Binary alloy on the bcc lattice, with V₁ and V₃

The infinite bcc lattice consists of the integer points (x, y, z) with all three coordinates even or all odd, with metric R² = x² + y² + z². Each site has an occupation n = 0 or 1, and H = Σ V nᵢnⱼ, counting each pair once, with couplings labelled by symmetry class. A solute atom has n = 1, and a host atom n = 0.

class | R² | example | pairs per site
1 | 3 | (0,0,0) to (1,1,1) | 4
3 | 8 | (0,0,0) to (2,2,0) | 6

Bound the least energy per site E₀ at each concentration θ from 0 to 1/2, for (V₁, V₃) = (4, 3) and (20, 7).

With spatial averages θ = ⟨n⟩ and P = ⟨nᵢnⱼ⟩, the energy per site is E = 4V₁P₁ + 6V₃P₃. An inequality that holds in every state of a small cluster can be averaged over all the cluster's symmetry images. That makes it a linear constraint on these moments in any configuration, periodic or not. Below, a, b, c, … are the values on a cluster's sites, in order, and brackets give the classes of their pairs. Coexisting domains of two structures attain the chord between their points (θ, E). Kanamori's method proves a chord to be E₀ by writing E minus the chord as a sum of nonnegative terms.

For (4, 3), E = 16P₁ + 18P₃. A search of periodic cells suggests these structures, with moments (θ, P₁, P₃):
I: the pure host; (0, 0, 0); E = 0
II: solute atoms only where 2x + z ≡ 0 mod 5 (5-site cell, space group I4/m); (1/5, 0, 0); E = 0
III: solute atoms only where z ≡ 0 mod 3 (3-site cell, C11b order); (1/3, 0, 1/9); E = 2
IV: solute atoms only where 2x + z ≡ 0, 1 mod 5 (5-site cell, space group C2/m); (2/5, 1/10, 1/10); E = 17/5
V: solute atoms only where 3x − z ≡ 0, 2 mod 8 (4-site cell, space group Imma); (1/2, 1/8, 1/4); E = 13/2

Chord I–II is exact, as E = 16P₁ + 18P₃ ≥ 0.
On the centred tetrahedron a (0,0,0), b (2,2,0), c (1,1,1), d (2,0,2), e (0,2,2) [ac, bc, cd, ce in class 1; ab, ad, ae, bd, be, de in 3], the integer N = a+b+c+d+e has ⟨N⟩ = 5θ and ⟨N²⟩ = 5θ + 8P₁ + 12P₃, so (N−1)(N−2) ≥ 0 gives L₁ = 1 − 5θ + 4P₁ + 6P₃ ≥ 0.
Chord II–III is exact, as E − (15θ − 3) = 3L₁ + 4P₁ ≥ 0.
On the sites of L₁, N = a+b+2c+d+e has ⟨N⟩ = 6θ and ⟨N²⟩ = 8θ + 16P₁ + 12P₃, so (N−2)(N−3) ≥ 0 gives L₂ = 3 − 11θ + 8P₁ + 6P₃ ≥ 0.
Chord III–IV is exact, as E − (21θ − 5) = 2L₁ + L₂ ≥ 0.
On the sites of L₁, N = a+b+c+d+e has ⟨N⟩ = 5θ and ⟨N²⟩ = 5θ + 8P₁ + 12P₃, so (N−2)(N−3) ≥ 0 gives L₃ = 3 − 10θ + 4P₁ + 6P₃ ≥ 0.
Chord IV–V is exact, as E − (31θ − 9) = L₂ + 2L₃ ≥ 0.

The formation energies E − 34θ are −34/5 (II), −28/3 (III), −51/5 (IV) and −21/2 (V). A linear program at fixed θ also bounds E₀, starting from the range that the one-site moment leaves each term alone (Fréchet's inequalities). The table gives its bound at the θ of II, III, IV and V as larger clusters are admitted, and the worst gap there, relative to the 51/25 by which IV beats a random arrangement with the same θ, which has E = 136/25.

θ | 1/5 | 1/3 | 2/5 | 1/2 | gap
each term alone (Fréchet) | 0 | 0 | 0 | 0 | 319%
plus L on ≤ 5 sites | 0 | 2 | 17/5 | 13/2 | 0

For (20, 7), E = 80P₁ + 42P₃. The candidates are:
I: θ = 0, E = 0
II: θ = 1/5, E = 0
III: θ = 1/3, E = 14/3
V: θ = 1/2, E = 41/2

Chord I–II is exact, as E = 80P₁ + 42P₃ ≥ 0.
Chord II–III is exact, as E − (35θ − 7) = 7L₁ + 52P₁ ≥ 0.
On the 8-site cluster a (1,1,−1), b (0,0,0), c (2,0,0), d (0,2,0), e (1,−1,1), f (−1,1,1), g (1,1,1), k (0,0,2), add these lines, whose means follow the arrows:
  −(b + g) − 2(a + c + d + e + f + k) → −14θ
  ab + ac + ad + be + bf + ce + cg + df + dg + ek + fk + gk → 12P₁
  ae + af + cd + ck + dk + ef → 6P₃
Over 2⁸ states the least sum is −4, so L₄ = 2 − 7θ + 6P₁ + 3P₃ ≥ 0.
Chord III–V is exact, as E − (95θ − 27) = L₂ + 12L₄ ≥ 0.
The formation energies E − 122θ are −122/5 (II), −36 (III) and −81/2 (V). At θ = 1/2 the linear program's bound, with Fréchet's inequalities always kept, drops from 41/2 to 35/2 without L₄. No other single L matters there.

The searches whose results were kept took 0.2 s, with candidate clusters and inequalities already listed.